Is there a gap in a chain of 3 species with biased exchange?

Each site of an infinite chain has the states |0⟩, |1⟩, |2⟩, and H = Σhᵢ, where hᵢ acts on 2 consecutive sites as P₁ + P₂ + P₃, with orthogonal projectors on
P₁: |01⟩ − 4|10⟩
P₂: 3|02⟩ − |20⟩
P₃: 3|12⟩ − |21⟩
Bound Δ, the infimum of the positive spectrum over all finite defects and domain walls between zero-energy states.

All bounds are rounded outwards (lower ones down, upper ones up). The percentage after “at least” comes from the printed bounds, and is rounded down.

The moves conserve the counts N(1) and N(2). Up to period 3, the repeating patterns on which no term acts are 0, 1 and 2.

Upper bounds. H maps a finite defect in such patterns only to other shapes and positions of it, and any positive level among these is at least Δ (z is the Bloch phase per step, tried at ±1). A search of hundreds of defects for low levels gave these examples:
- …000 1 000… only hops, in steps of 1. On it 17H = 17 − 4z − 4z⁻¹. At z = 1 this is 9/17.
- …000 2 000… only hops, in steps of 1. On it 10H = 10 − 3z − 3z⁻¹. At z = 1 this is 2/5.

On 3 sites, h₁+h₂ splits the strings on which it acts into connected classes:
001 010 100 (and 1 more with this spectrum): [[1,−4,0], [−4,17,−4], [0,−4,16]]/17, eigenvalues 0, 13/17, 21/17
002 020 200 (and 3 more with this spectrum): [[9,−3,0], [−3,10,−3], [0,−3,1]]/10, eigenvalues 0, 7/10, 13/10
012 021 102 120 201 210: [[163,−51,−40,0,0,0], [−51,170,0,0,−51,0], [−40,0,313,−51,0,0], [0,0,−51,170,0,−51], [0,−51,0,0,27,−40], [0,0,0,−51,−40,177]]/170, eigenvalues 0, 7/10 (×2), 13/10 (×2), 2

Lower bounds. Let εₘ be the least nonzero level of m consecutive terms with open ends. Terms more than 1 apart commute, so their products are ≥ 0, and ‖h‖ ≤ 1. Squaring the block and adding its translates, as Knabe did, then gives Δ ≥ (mεₘ − 1)/(m − 1). A semidefinite program also finds a γ for which H² − γH splits into positive m-term pieces and positive distant products, so Δ ≥ γ.
m | largest matrix | εₘ ≥ | in the class of | Knabe | unknowns in the program | γ | seconds
2 | 6 | 7/10 | 002 | 2/5 | 3 | 0.400000 | 0.04
3 | 12 | 0.5757 | 0002 | 0.363 | – | not run | 0.01
4 | 30 | 0.5145 | 00002 | 0.352 | – | not run | 0.03
5 | 90 | 0.4803 | 000002 | 0.350 | – | not run | 0.07
6 | 210 | 0.4594 | 0000002 | 0.351 | – | not run | 0.2

A short certificate, checked exactly, is M = {h₁,h₂} + ΣᵢΣ_P aᵢ(P) Pᵢ ≥ 0, where h = ΣP:
projector | a₁, a₂ | 1 − Σa
P₁ | 1/4, 7/20 | 2/5
P₂, P₃ | 3/10, 3/10 | 2/5
The anticommutators have total weight 1 at distance 1, as in H², and farther terms commute and have products ≥ 0. So the translates of M add up to at most H² − (2/5)H, and Δ ≥ 2/5. On each class of connected states on which a term acts, M is
001 010 100 (and 1 more with this spectrum): [[119,−556,320], [−556,2629,−1620], [320,−1620,1360]]/5780, eigenvalues 0, 0.0456, 0.665
002 020 200 (and 3 more with this spectrum): [[27,−36,9], [−36,48,−12], [9,−12,3]]/100, eigenvalues 0 (×2), 39/50
012 021 102 120 201 210: [[664,−642,−820,120,153,0], [−642,816,120,0,−234,120], [−820,120,3739,−1092,0,153], [120,0,−1092,816,120,−684], [153,−234,0,120,106,−220], [0,120,153,−684,−220,931]]/1700, characteristic polynomial x²(50x − 39)(400x³ − 1352x² + 847x − 12), eigenvalues 0 (×2), 0.0145, 39/50, 0.809, 2.56

The certificate meets the last defect's level, so Δ = 2/5 exactly. The level ε₆ exceeds Δ by at least 14%.